Anticommutation bounds for the Kitaev model on a trivalent cage of 2 triangles, 2 quadrilaterals, 2 pentagons and 4 hexagons

With Pauli matrices X, Y, Z on 16 sites, H is the sum of
−XᵢXⱼ on i–j = 1–6, 2–3, 4–5, 7–8, 9–10, 11–12, 13–14, 15–16
−2YᵢYⱼ on i–j = 1–2, 3–4, 5–8, 6–7, 9–16, 10–11, 12–13, 14–15
−2ZᵢZⱼ on i–j = 1–3, 2–13, 4–11, 5–6, 7–14, 8–9, 10–16, 12–15
Bound its lowest eigenvalue E₀.

Bounds are rounded outwards (lower ones down, upper ones up). Percentages come from the printed bounds.

The 24 terms alone give E₀ ≥ −8×1 − 16×2 = −40. If strings P anticommute in pairs, (Σ cP)² = Σ c². Split H into such groups, and add up their minima:
  −X₁X₆ − 2Y₁Y₂ − 2Z₁Z₃ ≥ −3
  −X₂X₃ − 2Y₃Y₄ ≥ −√5
  −X₄X₅ − 2Y₅Y₈ − 2Z₅Z₆ ≥ −3
  −X₇X₈ − 2Y₆Y₇ − 2Z₇Z₁₄ ≥ −3
  −X₉X₁₀ − 2Y₉Y₁₆ − 2Z₈Z₉ ≥ −3
  −X₁₁X₁₂ − 2Y₁₀Y₁₁ − 2Z₄Z₁₁ ≥ −3
  −X₁₃X₁₄ − 2Y₁₂Y₁₃ − 2Z₂Z₁₃ ≥ −3
  −X₁₅X₁₆ − 2Y₁₄Y₁₅ − 2Z₁₂Z₁₅ ≥ −3
  −2Z₁₀Z₁₆ ≥ −2
So E₀ ≥ −7×3 − √5 − 2 ≥ −25.237.

Halving some terms between two groups does better:
  −0.5X₁X₆ − Y₁Y₂ − Z₁Z₃ ≥ −1.5
  −0.5X₁X₆ − Y₆Y₇ − Z₅Z₆ ≥ −1.5
  −0.5X₂X₃ − Y₁Y₂ − Z₂Z₁₃ ≥ −1.5
  −0.5X₂X₃ − Y₃Y₄ − Z₁Z₃ ≥ −1.5
  −0.5X₄X₅ − Y₃Y₄ − Z₄Z₁₁ ≥ −1.5
  −0.5X₄X₅ − Y₅Y₈ − Z₅Z₆ ≥ −1.5
  −0.5X₇X₈ − Y₅Y₈ − Z₈Z₉ ≥ −1.5
  −0.5X₇X₈ − Y₆Y₇ − Z₇Z₁₄ ≥ −1.5
  −0.5X₉X₁₀ − Y₉Y₁₆ − Z₈Z₉ ≥ −1.5
  −0.5X₉X₁₀ − Y₁₀Y₁₁ − Z₁₀Z₁₆ ≥ −1.5
  −0.5X₁₁X₁₂ − Y₁₀Y₁₁ − Z₄Z₁₁ ≥ −1.5
  −0.5X₁₁X₁₂ − Y₁₂Y₁₃ − Z₁₂Z₁₅ ≥ −1.5
  −0.5X₁₃X₁₄ − Y₁₂Y₁₃ − Z₂Z₁₃ ≥ −1.5
  −0.5X₁₃X₁₄ − Y₁₄Y₁₅ − Z₇Z₁₄ ≥ −1.5
  −0.5X₁₅X₁₆ − Y₉Y₁₆ − Z₁₀Z₁₆ ≥ −1.5
  −0.5X₁₅X₁₆ − Y₁₄Y₁₅ − Z₁₂Z₁₅ ≥ −1.5
So E₀ ≥ −16×1.5 ≥ −24.000.

From above, take a stabilizer state with Y₁Y₂ = Y₃Y₄ = Y₅Y₈ = Y₆Y₇ = Y₉Y₁₆ = Y₁₀Y₁₁ = Y₁₂Y₁₃ = Y₁₄Y₁₅ = +1. The other 16 terms average 0, as each anticommutes with one of these (X₁X₆ with Y₁Y₂, X₂X₃ with Y₁Y₂, X₄X₅ with Y₃Y₄, X₇X₈ with Y₅Y₈, X₉X₁₀ with Y₉Y₁₆, X₁₁X₁₂ with Y₁₀Y₁₁, X₁₃X₁₄ with Y₁₂Y₁₃, X₁₅X₁₆ with Y₉Y₁₆, …). So E₀ ≤ −8×2 = −16.

A Lanczos vector on 65,536 states certifies E₀ ≤ −22.07418. Relative to that upper bound, the groups are 8.7% off and the stabilizer state 28%. A moment bound minimizes ⟨H⟩ requiring only ⟨O†O⟩ ≥ 0, for O in the span of 1 and:
  the 48 single Paulis (13 moments after symmetry): no gain over −40
  the 24 terms, knowing only which anticommute (Lovász): E₀ ≥ −24.001, 8.7% off
  the terms, with their true products (133 moments): E₀ ≥ −24.001, 8.7% off
  + all strings on a site or bond (193 moments, 0.1 s): E₀ ≥ −24.001, 8.7% off
  + products of touching terms (598 moments, 0.3 s): E₀ ≥ −22.375, 1.4% off
  + products of any two terms (3264 moments, 22 s): E₀ ≥ −22.0816, 0.034% off

Uncertified means of each type of term:
term | Lovász | last relaxation | a ground state
XX | 0.333 | 0.308 | 0.306
YY | 0.667 | 0.644 | 0.645
ZZ | 0.667 | 0.582 | 0.581